A ladder of bounds on the lowest ¹Σ⁺, ³Σ⁺ and ³Π levels of BeHe₂⁶⁺ (line with spacings R and 3R/2, R = 1 bohr)

Two electrons move in the continuum around fixed nuclei: He(1), Be and He(2) lie on a line in that order, with spacings R and 3R/2, where R = 1. In atomic units Ĥ = h₁ + h₂ + 1/r₁₂, with h = −∇²/2 − 2/r_He(1) − 4/r_Be − 2/r_He(2). Energies omit the nuclear repulsion, 8/1 + 8/1.5 + 4/2.5 ≈ 14.933. The point group is C∞v, of whose rotations about the z axis only multiples of 45° are used to sort the states. In each of the sectors ¹Σ⁺ (totally symmetric), ³Σ⁺ and ³Π (transforming like x), the levels are E₀ ≤ E₁ ≤ …, with each multiplet counted once. Enclose E₀.

Bounds are rounded outwards (lower ones and ρ down, upper ones up). Percentage gaps come from the printed numbers.

The simplest bound unites the centres. With the hydrogen-like g_A = −∇²/2 − 8/r_A, h = (1/4)g_He(1) + (1/2)g_Be + (1/4)g_He(2), so dropping the repulsion and filling each g's shells gives at least −64 for singlets (1s²) and −40 for triplets (1s 2s). The states of h below −1.54 are counted by the eigenvalues above 1 of its Birman–Schwinger kernel. Expanding that in 1950 Sturmians, with a bound on the rest, shows that eigenvalue number 31 is at most 0.981, so there are only 30: 10×σ + 6×π + 3×δ + φ. Gaussian orbitals |i⟩ approximate those, and 6×σ + 3×π + δ more allow for correlation. Bounds on their residuals prove h ≥ Σ eᵢ|i⟩⟨i| − 1.54(1 − P), where P projects on all 44. These are the main ones used below, with their radius about the centre of charge, their mean inverse distance from each kind of centre (which shows where they sit) and their e:

orbital | √⟨r²⟩ | ⟨1/r_He(1)⟩ | ⟨1/r_Be⟩ | ⟨1/r_He(2)⟩ | e
1σ | 0.462 | 1.04 | 3.98 | 0.66 | −11.362
2σ | 1.17 | 2.12 | 1.20 | 0.58 | −6.327
3σ | 1.36 | 0.67 | 0.96 | 1.79 | −5.545
1π | 1.12 | 0.84 | 1.19 | 0.59 | −4.716
4σ | 1.5 | 0.64 | 0.99 | 0.98 | −3.844
2π | 1.7 | 0.67 | 0.70 | 0.69 | −3.193
5σ | 1.8 | 0.88 | 0.88 | 0.68 | −3.125
3π | 2.3 | 0.54 | 0.67 | 0.45 | −2.581
4π | 2.3 | 0.52 | 0.50 | 0.54 | −2.113

¹Σ⁺ has 16·17/2 (σ⊗σ) + 9·10/2 (π⊗π) + 4·5/2 (δ⊗δ) + 1·2/2 (φ⊗φ) = 192 configurations. ³Σ⁺ has 16·15/2 (σ⊗σ) + 9·8/2 (π⊗π) + 4·3/2 (δ⊗δ) = 162 configurations. ³Π has 16·9 (σ⊗π) + 9·4 (π⊗δ) + 4·1 (δ⊗φ) = 184 configurations. Without repulsion a configuration has its bare energy, the sum of its e. A state with an electron outside P is only known to lie above −11.362 − 1.54 = −12.902, a ceiling on every bound from these orbitals. Bazley's projection restores part of the repulsion: by Cauchy–Schwarz, 1/r₁₂ is at least the operator that is (Q r₁₂ Q)⁻¹ on a set Q of configurations and 0 elsewhere, so that replacement lowers every level.

Alone in Q, a configuration is lifted by 1/⟨r₁₂⟩, which is less than its true ⟨1/r₁₂⟩, while the others stay at their bare energies. The lowest few are:

sector | configuration | bare | ⟨r₁₂⟩ | bare + 1/⟨r₁₂⟩ | ⟨1/r₁₂⟩
¹Σ⁺ | (1σ)² | −11.362 − 11.362 = −22.724 | 0.5518 | −20.91 | 2.48
¹Σ⁺ | 1σ 2σ | −11.362 − 6.327 = −17.689 | 1.038 | −16.73 | 1.25
¹Σ⁺ | 1σ 3σ | −11.362 − 5.545 = −16.907 | 1.431 | −16.21 | 0.910
¹Σ⁺ | 1σ 4σ | −11.362 − 3.844 = −15.206 | 1.452 | −14.52 | 0.942
³Σ⁺ | 1σ 2σ | −11.362 − 6.327 = −17.689 | 1.137 | −16.81 | 1.01
³Σ⁺ | 1σ 3σ | −11.362 − 5.545 = −16.907 | 1.451 | −16.22 | 0.780
³Σ⁺ | 1σ 4σ | −11.362 − 3.844 = −15.206 | 1.473 | −14.53 | 0.805
³Σ⁺ | 1σ 5σ | −11.362 − 3.125 = −14.487 | 1.648 | −13.88 | 0.791
³Π | 1σ 1π | −11.362 − 4.716 = −16.078 | 1.143 | −15.20 | 1.04
³Π | 1σ 2π | −11.362 − 3.193 = −14.555 | 1.670 | −13.96 | 0.690
³Π | 1σ 3π | −11.362 − 2.581 = −13.943 | 2.132 | −13.47 | 0.609
³Π | 1σ 4π | −11.362 − 2.113 = −13.475 | 2.276 | −13.04 | 0.501

With Q made of all configurations of the lowest orbitals (17 s in all), each sector's first two levels are bounded as follows:

orbitals | size of Q in ¹Σ⁺ | E₀ ≥ | E₁ ≥ | size of Q in ³Σ⁺ | E₀ ≥ | E₁ ≥ | size of Q in ³Π | E₀ ≥ | E₁ ≥
1 | 1 | −20.912 | −17.689 | 0 | −17.689 | −16.907 | 0 | −16.078 | −14.555
2 | 3 | −20.890 | −16.907 | 1 | −16.907 | −16.810 | 0 | −16.078 | −14.555
3 | 6 | −20.853 | −16.702 | 3 | −16.802 | −16.212 | 0 | −16.078 | −14.555
5 | 7 | −20.846 | −16.702 | 3 | −16.802 | −16.212 | 3 | −15.199 | −14.555
8 | 13 | −20.816 | −16.692 | 7 | −16.794 | −16.206 | 8 | −15.191 | −13.955
12 | 25 | −20.799 | −16.652 | 16 | −16.767 | −16.186 | 14 | −15.189 | −13.954
18 | 47 | −20.788 | −16.649 | 34 | −16.764 | −16.184 | 36 | −15.157 | −13.950
30 | 83 | −20.778 | −16.638 | 63 | −16.758 | −16.178 | 81 | −15.147 | −13.932
37 | 134 | −20.747 | −16.620 | 109 | −16.749 | −16.168 | 131 | −15.141 | −13.911
44 | 192 | −20.583 | −16.566 | 162 | −16.717 | −16.152 | 184 | −15.101 | −13.907

For a normalized ψ of K symmetrized correlated Gaussians, λ = ⟨Ĥ⟩ is an upper bound and r = (Ĥ − λ)ψ is the residual. If λ < ρ ≤ E₁, then (Ĥ − E₀)(Ĥ − ρ) ≥ 0, which gives Temple's E₀ ≥ λ − ‖r‖²/(ρ − λ). Even with half its kinetic energy, h is certified to stay above −22. So with T the electrons' kinetic energy and any s > 0, Ĥ + c ≥ (T + s)/2 for c = 44 + s/2. Dividing the product by Ĥ + c discounts the residual's short wavelengths, and gives the weighted bound E₀ ≥ λ − μ(ρ + c)/(ρ − λ) for a certified μ ≥ 2⟨r|(T + s)⁻¹|r⟩. Both norms are rounded up far enough to cover the rounding of λ.

¹Σ⁺ has ρ = −16.566, s = 10 and c = 49:

K | λ | ‖r‖² | μ | Temple's bound | weighted bound | seconds
4 | −20.243 | 81.5 | 0.291 | −42.5 | −22.810 | 0.05
8 | −20.359 | 42.2 | 0.0641 | −31.5 | −20.908 | 0.1
16 | −20.388 | 25.2 | 0.0138 | −26.99 | −20.506 | 0.2
32 | −20.3934 | 11.6 | 0.00232 | −23.43 | −20.4131 | 0.6
64 | −20.39433 | 4.39 | 0.000242 | −21.55 | −20.39639 | 1.6
128 | −20.394421 | 1.71 | 1.87×10⁻⁵ | −20.842 | −20.394580 | 5.8
256 | −20.3944274 | 0.964 | 2.36×10⁻⁶ | −20.647 | −20.3944474 | 22

In the last row ρ − λ = 3.8284274, so the weighted bound subtracts 2.36×10⁻⁶·32.434/3.8284274 ≤ 0.0000200.

³Σ⁺ has ρ = −16.152, s = 10 and c = 49:

K | λ | ‖r‖² | μ | Temple's bound | weighted bound | seconds
4 | −16.424 | 60.8 | 0.283 | −240.0 | −50.601 | 0.05
8 | −16.574 | 41.5 | 0.157 | −115.0 | −28.795 | 0.1
16 | −16.667 | 28.5 | 0.0567 | −72.1 | −20.284 | 0.3
32 | −16.694 | 17.2 | 0.0116 | −48.5 | −17.398 | 0.6
64 | −16.6992 | 6.62 | 0.00146 | −28.8 | −16.7869 | 1.6
128 | −16.69984 | 2.75 | 0.000139 | −21.72 | −16.70818 | 5.5
256 | −16.699893 | 1.12 | 1.41×10⁻⁵ | −18.75 | −16.700739 | 24

In the last row ρ − λ = 0.547893, so the weighted bound subtracts 1.41×10⁻⁵·32.848/0.547893 ≤ 0.000846.

³Π has ρ = −13.907, s = 10 and c = 49 (its Gaussians also reach ³Φ, which Bazley's bound puts above −12.902):

K | λ | ‖r‖² | μ | Temple's bound | weighted bound | seconds
4 | −14.960 | 50.7 | 0.179 | −63.2 | −20.926 | 0.09
8 | −15.035 | 21.6 | 0.0461 | −34.2 | −16.470 | 0.2
16 | −15.074 | 16.1 | 0.0168 | −28.9 | −15.580 | 0.5
32 | −15.0817 | 9.78 | 0.00327 | −23.41 | −15.1794 | 1.1
64 | −15.0829 | 4.94 | 0.000520 | −19.29 | −15.0985 | 3.0
128 | −15.08317 | 1.68 | 0.000107 | −16.52 | −15.08637 | 10
256 | −15.083207 | 1.11 | 2.35×10⁻⁵ | −16.027 | −15.083909 | 45

In the last row ρ − λ = 1.176207, so the weighted bound subtracts 2.35×10⁻⁵·35.093/1.176207 ≤ 0.000702.

Here are the lower bounds together. In brackets is each one's gap to the best upper bound, relative to the ionization energy (the ion's ground energy, from a separate trial function, less this level's upper bound: −11.357 + 20.394 = 9.037 for ¹Σ⁺, −11.357 + 16.699 = 5.342 for ³Σ⁺, −11.357 + 15.083 = 3.726 for ³Π).

method | ¹Σ⁺ | ³Σ⁺ | ³Π
united centres | −64 (483%) | −40 (436%) | −40 (669%)
bare | −22.724 (26%) | −17.689 (19%) | −16.078 (27%)
Bazley, one configuration | −20.912 (5.7%) | −16.907 (3.9%) | −15.203 (3.2%)
Bazley, 44 orbitals | −20.583 (2.1%) | −16.717 (0.32%) | −15.101 (0.48%)
Temple | −20.647 (2.8%) | −18.75 (38%) | −16.027 (25%)
weighted | −20.3944474 (0.00022%) | −16.700739 (0.016%) | −15.083909 (0.019%)
E₀ ∈ | [−20.3944474, −20.3944274] | [−16.700739, −16.699893] | [−15.083909, −15.083207]

³Σ⁺ − ¹Σ⁺ is in [3.6936884, 3.6945544], and the first row whose bound on ³Σ⁺ proves that order is "bare". ³Π − ¹Σ⁺ is in [5.3105184, 5.3112404], and the first row whose bound on ³Π proves that order is "bare". Adding at least 14.933 for the centres puts ¹Σ⁺ above −5.462, at least 8.135 above separated ground-state Be²⁺ + He²⁺ + He²⁺ (at most −(4 − 5/16)² ≤ −13.597, by a screened 1s² trial function). Adding at least 14.933 for the centres puts ³Σ⁺ above −1.768, at least 8.232 above separated ground-state Be³⁺ + He⁺ + He²⁺ (−8 − 2 = −10). The lowest triplet is ³Σ⁺, as the same methods give ³Π ≥ −15.083909, ³Δ ≥ −13.505 and at least −12.902 in every other sector. The last trial functions have these means, which are not bounds (Σ runs over the electrons, and equivalent centres are averaged):

state | kinetic energy | r₁₂ | 1/r₁₂ | Σ1/r_He(1) | Σ1/r_Be | Σ1/r_He(2)
¹Σ⁺ | 13.524 | 0.628 | 2.162 | 2.127 | 7.300 | 1.312
³Σ⁺ | 11.272 | 1.21 | 0.951 | 3.055 | 5.047 | 1.313
³Π | 10.052 | 1.26 | 0.940 | 1.835 | 4.982 | 1.239